The magnetization curve of the spin-½ Heisenberg isosceles triangular tube

Each cell n ∈ ℤ has spins aₙ, bₙ and cₙ of length ½ (ħ = 1), and

H = H₀ − h Sᶻ_total, with H₀ = Σₙ [aₙ·aₙ₊₁ + bₙ·bₙ₊₁ + cₙ·cₙ₊₁ + 0.5 (aₙ·bₙ + bₙ·cₙ) + 0.25 aₙ·cₙ].

Bound M, the ground state's Sᶻ per cell, for h ≥ 0.

Bounds on energies, M and h are rounded outwards (lower ones down, upper ones up). Widths come from the printed bounds.

Let e(h) be the ground-state energy per cell. At h = 2.25, the translates of

K = a₂·a₃ + b₁·b₂ + c₁·c₂ + 0.5 a₂·b₂ + 0.15 b₁·c₁ + 0.35 b₂·c₂ + 0.25 a₂·c₂ − 1.4 aᶻ₂ − 0.85 aᶻ₃ − 0.9 bᶻ₁ − 1.35 bᶻ₂ − cᶻ₁ − 1.25 cᶻ₂

add up to H. The lowest sectors of K begin at −2.398 for total Sᶻ = 0 (20 states), −2.562 for 1 (15), −2.5651 for 2 (6) and −2.3125 for 3 (1). So e(2.25) ≥ −2.566.

Below, L ≤ e comes in the same way from clusters of up to eleven spins, with optimized weights. These are separate certificates, which are not printed, and L(2.25) = −2.48 improves on the bound from K. A matrix-product state with ⟨H₀⟩ ≤ ε and magnetization m (both rounded safely) gives e ≤ U = ε − hm, rounded up. Reversing all spins shows that M ≥ 0 for h > 0. A ground state at h is a trial state at h′, so (h′ − h)M ≤ U(h) − L(h′), and the best h′ on each side gives the last column. A cluster certificate proves M = 1.5 for h > 2.751.

h | ε | m | U | L | proved M
0 | −1.4533 | 0 | −1.4533 | −1.595 | within ±0.29
0.25 | −1.4446 | 0.0662 | −1.4611 | −1.601 | 0 to 0.37
0.5 | −1.4112 | 0.1545 | −1.4884 | −1.622 | 0 to 0.47
0.75 | −1.3513 | 0.2501 | −1.5388 | −1.666 | 0 to 0.56
1 | −1.2636 | 0.3503 | −1.6139 | −1.738 | 0.01 to 0.66
1.25 | −1.1423 | 0.4579 | −1.7146 | −1.835 | 0.12 to 0.75
1.5 | −0.9796 | 0.576 | −1.8436 | −1.955 | 0.23 to 0.85
1.75 | −0.762 | 0.7097 | −2.0039 | −2.105 | 0.35 to 0.96
2 | −0.4696 | 0.8654 | −2.2004 | −2.273 | 0.49 to 1.11
2.25 | −0.0703 | 1.0529 | −2.4393 | −2.48 | 0.66 to 1.25
2.5 | 0.3865 | 1.2456 | −2.7275 | −2.754 | 0.99 to 1.35
2.75 | 1.06251 | 1.5 | −3.06249 | −3.06251 | 1.23 to 1.5
3 | 1.0625 | 1.5 | −3.4375 | −3.4375 | 1.5

The trial magnetization rises at every step of this grid until it saturates.

At h = 1.5, the rows 0.75 and 2.25 give (−1.666 + 1.8436)/0.75 ≤ M ≤ (−1.8436 + 2.48)/0.75. That interval depends on the cluster (a run of sites in the order a₁, b₁, c₁, a₂, …) as follows.

best of up to three clusters of each length, by the sum of both L | L(0.75) | L(2.25) | M(1.5) | width, as a part of saturation | time
a₁…c₂ | −2.304 | −2.563 | 0 to 0.96 | 64% | 0.07 s
b₁…b₃ | −2.107 | −2.518 | 0 to 0.90 | 60% | 0.1 s
a₁…b₃ | −1.912 | −2.509 | 0 to 0.89 | 59% | 0.4 s
a₁…c₃ | −1.714 | −2.496 | 0.17 to 0.87 | 47% | 0.3 s
a₁…a₄ | −1.691 | −2.491 | 0.20 to 0.87 | 45% | 2 s
first table (up to 11 spins) | −1.666 | −2.48 | 0.23 to 0.85 | 41% | 3 s

The rounded table can't prove an exactly flat plateau, but it limits how wide one can be. A state of magnetization M has ⟨H₀⟩ ≥ L + hM for every row of the first table. To be a ground state it must lie at or below every trial energy, which is possible only between the fields listed here for chosen values of M.

M | ⟨H₀⟩ ≥ | lowest h | highest h
0 | −1.595 | 0 | (−1.2636 + 1.595)/0.3503 ≤ 0.95
1/2 | −1.205 | (−1.205 + 1.4112)/(0.5 − 0.1545) ≥ 0.59 | (−0.4696 + 1.205)/(0.8654 − 0.5) ≤ 2.02
1 | −0.23 | (−0.23 + 0.762)/(1 − 0.7097) ≥ 1.83 | (0.3865 + 0.23)/(1.2456 − 1) ≤ 2.52